Weighted clusters for the spin-1/2 Heisenberg model on the pendant-spin honeycomb lattice, J = (1, 1)

Spins 1/2 sit on the infinite honeycomb lattice with one extra site hanging from every site. Its 2D cell has four sites (A1, A2, B1, B2), and A2(−1,0) is A2 shifted by (−1,0) cells. Each cell's five bonds form two symmetry classes:
class 1, J₁ = 1: A1–A2, A1–A2(−1,0), A1–A2(0,−1) (making a connected net)
class 2, J₂ = 1: A1–B2, A2–B1 (to the pendant sites, making dimers)
H = Σ J Sᵢ·Sⱼ counts each bond once, with ħ = 1. Bound the ground-state energy per site, e.

Bounds are rounded outwards (lower ones down, upper ones up). Unless stated otherwise, gaps and percentages come from the printed numbers.

Let c₁, c₂ be the means of ⟨S·S⟩ over each class. Then e = 0.75 c₁ + 0.5 c₂. Adding angular momenta shows c₁ + c₂ ≥ −1 on a two-arm star (A1, A2, B2) and 2c₁ + c₂ ≥ −5/4 on a three-arm star (A1, A2, B2, A2(−1,0)). Multiplying by 0.25 and 0.25 and summing gives e ≥ −0.5625.

Any state bounds e from above. These repeat a unit along the given cell vectors, perhaps with commuting or disjoint gates on top, so that interval arithmetic can evaluate them on the infinite lattice.
optimized unit | repeated by | e ≤
four unentangled spins | (1,0) (0,1) | −0.3125 + 10⁻⁶
four spins with 5 commuting gates exp(−iθSᶻSᶻ), one a bond, in local axes | (1,0) (0,1) | −0.4329
one 12-site cluster | (1,1) (1,−2) | −0.4344
one 12-site cluster joined by three 4-site gates | (1,1) (1,−2) | −0.4513

For Anderson's cluster bound, spread one cell's total couplings, 3 for c₁ and 2 for c₂, over the matching terms in a cluster, to make an operator W. Averaged over its symmetry copies, ⟨W⟩ = 4e in the ground state, so e ≥ λ/4 for its lowest eigenvalue λ. The weights can be tuned, and other terms added with weights that cancel over equivalent places, since neither changes that average. These are six of 43 clusters tried with tuned weights, each the best trade-off of bound and simplicity in its size range, except V, picked as a weaker contrast:
I, A1 with its four neighbours: A1, B2, A2, A2(−1,0), A2(0,−1)
II, A1 with its four neighbours and three further sites: A1, B2, A2, A2(−1,0), A2(0,−1), B1, B1(−1,0), B1(0,−1)
III, A1 with its four neighbours and six further sites: A1, A2, B2, A2(−1,0), A2(0,−1), B1(−1,0), B1(0,−1), A1(1,−1), A1(−1,1), A1(−1,0), A1(0,−1)
IV, A1 with its four neighbours and seven further sites: A1, A2, B2, A2(−1,0), A2(0,−1), B1, B1(−1,0), B1(0,−1), A1(1,−1), A1(−1,1), A1(−1,0), A1(0,−1)
V, a class-1 hexagon with six of its twelve neighbours: A1, A2, A1(1,0), A2(1,−1), A1(1,−1), A2(0,−1), B1, B2, B1(0,−1), B2(1,0), B1(1,−1), B2(1,−1)
VI, A1 with its four neighbours and nine further sites: A1, B2, A2, A2(−1,0), A2(0,−1), B1, B1(−1,0), B1(0,−1), A1(1,0), A1(−1,0), A1(0,1), A1(0,−1), A1(1,−1), A1(−1,1)

The table has certified lower bounds on e, with the number of free weights in brackets. The gap is from a row's best bound to the best trial state's energy, relative to that energy's magnitude, 0.4513.
cluster | sites | bonds by class | equal weights | tuned weights | added pair terms | added four-site terms | gap | seconds
I | 5 | 3+1 | −0.4937 | none free | none free | none free | 9.4% | <0.1
II | 8 | 3+4 | −0.5260 | −0.4881 (1) | −0.4881 (2) | none free | 8.2% | 0.2
III | 11 | 7+3 | −0.4923 | −0.4791 (4) | −0.4664 (18) | −0.4652 (173)* | 3.1% | 41
IV | 12 | 7+4 | −0.5019 | −0.4748 (5) | −0.4657 (25) | not run | 3.2% | 1
V | 12 | 6+6 | −0.4992 | none free | none free | none free | 11% | 0.1
VI | 14 | 9+4 | −0.4879 | −0.4717 (2) | −0.4650 (8) | not run | 3.0% | 4
A * marks a search that stopped early. On VI, tuned weights close 44% of the gap from −0.4879 and added pair terms 18%. The 11 sites of III beat the 12 of V by 0.034.

Number the sites of VI from 1 to 14. Each row's terms share its weight evenly.
for | terms | equal weight | mean in a ground state of that W | tuned weight
c₁ | 1–3, 1–4, 1–5 | 1 | −0.171 | 2.1
c₁ | 3–9, 3–11, 4–10, 4–14, 5–12, 5–13 | 2 | −0.341 | 0.9
c₂ | 1–2 | 0.5 | −0.645 | 1
c₂ | 3–6, 4–7, 5–8 | 1.5 | −0.517 | 1
Equal weights let c₁ be −0.341 on 3–9 but −0.171 on the equivalent 1–3. Tuning gives these two terms the weights 0.15 and 0.70, and both means become −0.262 in a mixture of the tuned W's lowest states. For total Sᶻ = 1, 2, 3, 4, 5, W's lowest levels are −1.8868, −1.8868, −1.8868, −1.5901, −1.1920, and no other sector goes below the least of them. With these rounded weights, interval Cholesky factorization proves W ≥ −1.8868, so e ≥ −0.4717.

That optimum still tells apart operators that the lattice makes equivalent. Added terms equalize the sets (a), (b) and (c) in turn.
set | added terms | mean just before its turn | weight
(a) | S·S on 1–9, 1–10, 1–11, 1–12, 1–13, 1–14 | 0.137 | −0.126
(a) | S·S on 3–4, 3–5, 4–5 | 0.143 | 0.008
(a) | S·S on 9–11, 10–14, 12–13 | 0.250 | 0.081
(a) | S·S on 9–13, 10–12, 11–14 | 0.237 | 0.037
(b) | S·S on 1–6, 1–7, 1–8 | 0.185 | −1.711
(b) | S·S on 2–3, 2–4, 2–5 | 0.192 | 1.308
(b) | S·S on 6–9, 6–11, 7–10, 7–14, 8–12, 8–13 | 0.196 | 0.403
(c) | S·S on 2–9, 2–10, 2–11, 2–12, 2–13, 2–14 | −0.149 | 0.345
(c) | S·S on 3–7, 3–8, 4–6, 4–8, 5–6, 5–7 | −0.153 | −0.345
The four earlier weights are now 2.347, 0.653, 1.489, 0.511. With this rounding, W ≥ −1.8600, so e ≥ −0.4650, a gain of 0.0067. With unrounded weights, the three steps bring 84%, 13% and 2% of the gain (99% in all, owing to rounding).

So −0.4650 ≤ e ≤ −0.4513, which is 0.1388 to 0.1525 below the unentangled state's −0.3125. Quantum Monte Carlo on 896 sites at temperature 1/40 gives an uncertified −0.4552 ± 0.0001, 72% of the way from the lower bound to the upper.
uncertified mean | optimum of cluster VI | best trial state | difference × coefficient in e
c₁ | −0.2504 | −0.2243 | 0.0196
c₂ | −0.5543 | −0.5662 | −0.0060
The last column adds up to 0.0136, which differs from cluster VI's gap of 0.0137 owing to rounding.

Retuning cluster IV, without added terms, at other values of J₂ gives these bounds, beside its uncertified means:
J₂ | e ≥ | c₁ | c₂
0.25 | −0.3228 | −0.39 | −0.25
0.5 | −0.3613 | −0.36 | −0.36
0.75 | −0.4124 | −0.32 | −0.46
1.25 | −0.5467 | −0.22 | −0.61
1.5 | −0.6253 | −0.18 | −0.65
2 | −0.7945 | −0.13 | −0.70
Used as a trial state at another J₂, the original ground state has energy e + (0.5 c₂)(J₂ − 1), which can't be below that row's bound. Since e ≤ −0.4513, J₂ = 2 gives c₂ ≥ (−0.7945 + 0.4513)/0.5 ≥ −0.687 and J₂ = 0.5 gives c₂ ≤ (−0.3613 + 0.4513)/(−0.25) ≤ −0.360.